The 5gγ level of ArH¹⁸⁺ at R = 0.4 bohr

An electron in ℝ³ has H = −½Δ − 18/r_A − 1/r_B in atomic units, with A and B fixed 0.4 apart. In ξ = (r_A+r_B)/0.4 and η = (r_B−r_A)/0.4, 5gγ has axial angular momentum m = 4, no node in ξ and no node in η. We enclose the 5gγ eigenvalue E.

Bounds are rounded outwards (lower ones down, upper ones up). Gaps and percentages come from the printed numbers, unless stated otherwise.

At R = 0 the level is the 5g state of charge 19, at −361/50. At large R, 5gγ becomes A's n = 5 parabolic state with n₁ = 0, n₂ = 0, at −162/25. The united-atom series −361/50 + (1444/6875)R² estimates −7.1864, without proof.

With E = −(25/2)p², 2r_Ar_B(H−E) splits into
X = −∂(ξ²−1)∂ + 16/(ξ²−1) + p²(ξ²−1) − 7.6ξ on ξ > 1 and Y = −∂(1−η²)∂ + 16/(1−η²) + p²(1−η²) − 6.8η on |η| < 1.
Let α be X's lowest eigenvalue, and β Y's lowest. Both grow with p, and they cancel at the p of 5gγ. So any p and λ with α ≥ λ ≥ −β prove E ≥ −(25/2)p², and the reverse inequalities prove the reverse.

For a lower bound take p = 0.76 and λ = −20.05, and put ν = 7.6/2p = 5 and x = 1.52(ξ−1). Expand in Laguerre functions, f = x² e^(−x/2) Σ cₖLₖ⁽⁴⁾(x), whose squared norms go as the binomials C(k+4,4). X is the diagonal 3.04(k+5/2) − ν(ν−1) − 7.6, plus D†D with D = x d/dx + x/2 − 4, minus 12.16/(x+3.04). D†D is a sum of squares that link neighbouring k. The last term is −4 plus more squares, since f²x/(x+3.04) is the minimum of (f−d)² + xd²/3.04 over a second series d with coefficients dₖ. Dropping the squares that reach k ≥ 3 can only lower X + 20.05. It leaves a diagonal tail ≥ 5.17 and this form, exact in the proof and rounded here:
−3.95c₀² − 4.55c₁² + 31.95c₂² + (2c₀ + 5c₁)² + 5(c₁ + 6c₂)² + 4(c₀ − d₀)² + 20(c₁ − d₁)² + 60(c₂ − d₂)² + 6.579(d₀ − d₁)² + 39.47(d₁ − d₂)².
Gaussian elimination, here and below on the exact form, gives the pivots 10.6 (d₀), 2.54 (c₀), 59.5 (d₁), 4.30 (c₁), 62.6 (d₂), 59.8 (c₂). Each negative one counts an eigenvalue under λ, and with no negative pivot, α ≥ −20.05.

On series Σ (2l+1)uₗPₗ⁽⁴⁾(η) of associated Legendre functions, Y − 20.05 has the form Σ C(l+4,8)[(2l+1)(l²+l−26.85)uₗ² + 6.8(l+5)(uₗ−uₗ₊₁)² + 0.5776(l+5)(l+6)(uₗ−uₗ₊₂)²/(2l+3)]. Dropping the squares that reach l ≥ 8 leaves a tail ≥ 45.15 and this symmetric 4×4 band matrix:
l | diagonal | to l+1 | to l+2 | pivot
4 | 4.276 | −61.2 | −4.726 | 4.28
5 | 1029 | −612 | −43.99 | 153
6 | 12845 | −3366 | – | 9823
7 | 75556 | – | – | 74252
With no negative pivot, β ≥ 20.05 and E ≥ −(25/2)(0.76)² ≥ −7.220.

For an upper bound keep every square, but set the coefficients with k ≥ 3 or l ≥ 8 to zero, which can only raise α and β. At p = 0.755, λ = −20.2 and ν = 760/151, X + 20.2 gives
−4.149c₀² − 5.646c₁² + 28.36c₂² + (2.033c₀ + 5c₁)² + 5(1.033c₁ + 6c₂)² + 15(0.03311c₂)² + 4(c₀ − d₀)² + 20(c₁ − d₁)² + 60(c₂ − d₂)² + 6.623(d₀ − d₁)² + 39.74(d₁ − d₂)² + 139.1d₂²,
which is about −1.8 at (d₀, c₀, d₁, c₁, d₂, c₂) = (7, 19, −1, −5, 0, 1), so α < −20.2. Y − 20.2 gives Σ C(l+4,8)[(2l+1)(l²+l−27)uₗ² + 6.8(l+5)(uₗ−uₗ₊₁)² + 0.570025(l+5)(l+6)(uₗ−uₗ₊₂)²/(2l+3)], which is about −43 at (u₄, u₅, u₆, u₇) = (12, 1, 0, 0). So β < 20.2 and E < −7.125.

Keeping N Laguerre and L Legendre terms, and tuning p, gives these bounds on E. The spreads are the distances between the two bounds on α, and on β, at the true p.
N | L | α spread | β spread | lower | upper | gap/(−E) | time
0 | 0 | – | – | −11.9 | none | – | 7 ms
2 | 2 | 0.5 | 1 | −7.59 | −7.13 | 6.4% | 10 ms
3 | 4 | 2×10⁻⁶ | 0.0003 | −7.188853 | −7.188758 | 0.0013% | 10 ms
3 | 6 | 2×10⁻⁶ | 1×10⁻⁸ | −7.18875920 | −7.18875862 | 8.1×10⁻⁶% | 7 ms
The first row, with no squares, solves 10p + 3.8/p − 14.44/p² = −1.6. With long cuts but one whole group of squares omitted, the bound is −9.72 without 6.8(1−η) (35% too low), −8.10 without the differences of the dₖ (13% too low), −7.68 without D†D (6.8% too low) and −7.36 without p²(1−η²) (2.4% too low). The estimate −7.1864 was 0.033% too high.

Uncertified, the eigenfunctions of X and Y for 5gγ have ⟨ξ⟩ = 6.151, ⟨ξ²⟩ = 41.64, ⟨η⟩ = 0.122 and ⟨η²⟩ = 0.103. So ⟨1/r_A⟩ = 5(6.151 + 0.122)/(41.64 − 0.103) = 0.755, ⟨1/r_B⟩ = 5(6.151 − 0.122)/(41.64 − 0.103) = 0.726. Their unrounded values give ⟨−½Δ⟩ = 7.13 and, by the virial theorem, dE/dR = 0.15.

Stretching ArH¹⁸⁺ in 5gγ, cuts that reach a gap of 0.01% before rounding give:
R | p | N | L | E
0.2 | 0.38 | 3 | 3 | [−7.2122, −7.2117]
0.4 | 0.76 | 3 | 4 | [−7.1889, −7.1887]
0.6 | 1.1 | 3 | 5 | [−7.1552, −7.1551]
1 | 1.9 | 3 | 6 | [−7.0739, −7.0738]
1.5 | 2.8 | 3 | 7 | [−6.9751, −6.9750]
3 | 5.5 | 3 | 9 | [−6.7844, −6.7840]